Three charged spinless bosons on a sphere around a monopole

Three charged spinless bosons move on a continuous sphere of radius R = 2 bohr, pierced evenly by one flux quantum (all Landau levels, no Zeeman term). In units of R and ħ²/mR², and with kinetic momenta π, H = Σ½πᵢ² + ΣV over three pairs, with V = 2/r along the chord r. E is the lowest level with L = 3/2.

Bounds are rounded outwards (lower ones down, upper ones up). Gaps come from the printed numbers.

Shells l = 1/2, 3/2, 5/2, 7/2, … have energies 0.25, 1.75, 4.25, 7.75, … This symmetry first occurs in the configuration (1/2)³, and has 1, 1, 1, 1, 1, 2, 2, … multiplets at kinetic energies 0.75, 2.25, 3.75, 4.75, 5.25, 6.25, 7.75, … So r ≤ 2 gives E ≥ 0.75 + 3 × 1 = 3.75.

In Legendre polynomials 1/r = ΣPₖ and r = 4/3 − (4/5)P₁ − (4/21)P₂ − … By exchange symmetry and angular momentum J, that state and the first of some other symmetries have these numbers of pairs.
pair | J | ⟨1/r⟩ = ⟨P₀⟩ + ⟨P₁⟩ + … | ⟨r⟩ | L = 3/2 | L = 1/2 | L = 5/2
(1/2)², symmetric | 1 | 1 + 1/9 = 10/9 | 56/45 | 3 | 1 | 1
(1/2)(3/2), symmetric | 1 | 1 − 2/9 + 1/5 = 44/45 | 464/315 | 0 | 2 | 0
(1/2)(3/2), symmetric | 2 | 1 + 2/5 + 1/25 = 36/25 | 176/175 | 0 | 0 | 2
For L = 3/2, first order is 0.75 + 2 × (3.3333), so E ≤ 7.417. Bazley's V ≥ Π(ΠV⁻¹Π)⁻¹Π, with Π projecting on this configuration, puts 1/⟨r⟩ for ⟨1/r⟩, giving 0.75 + 2 × (2.4107) ≈ 5.571, but the untouched levels start at 2.25, so only that much is proved.

Projecting V + c on all products under a kinetic cut leaves the others above cut − 3c. For example 1/(V + 13.2) ≈ 0.0666 − 0.00685P₁ − 0.00548P₂ − 0.00453P₃ − … Against Rayleigh–Ritz there, relative to the Coulomb shift 5.12:
cut | multiplets | c | lower | upper | gap | time
3.75 | 2 | 0 | 3.750 | 6.336 | 51% | 7 ms
6.25 | 5 | 0.1 | 5.729 | 6.059 | 6.4% | 10 ms
10.25 | 11 | 1.4 | 5.797 | 5.897 | 2.0% | 30 ms
17.25 | 25 | 3.7 | 5.822 | 5.877 | 1.1% | 60 ms
28.75 | 53 | 7.6 | 5.835 | 5.869 | 0.66% | 0.25 s
45.75 | 107 | 13.2 | 5.842 | 5.865 | 0.45% | 2.8 s
At the last cut c = 0 would give 5.828. Altogether 5.842 ≤ E ≤ 5.865. In the trial state's main configurations, the projected (and trial) state has weight 0.703 (0.693) in (1/2)³, 0.236 (0.241) in (1/2)²(3/2), 0.021 (0.021) in (1/2)(3/2)², 0.014 (0.015) in (3/2)³ and 0.011 (0.012) in (1/2)²(5/2), and its pairs average P₁ ≈ −0.209 (−0.213), P₂ ≈ −0.038 (−0.041) and P₃ ≈ −0.003 (−0.003).

The same method encloses those other symmetries' lowest levels.
symmetry | first in | first order | lowest level | against E
L = 1/2 | (1/2)²(3/2) | 2.25 + 2 × (1.1111 + 1.9556) ≈ 8.383 | [7.546, 7.615] | 1.681 to 1.773 above
L = 5/2 | (1/2)²(3/2) | 2.25 + 2 × (1.1111 + 2.8800) ≈ 10.232 | [8.178, 8.238] | 2.313 to 2.396 above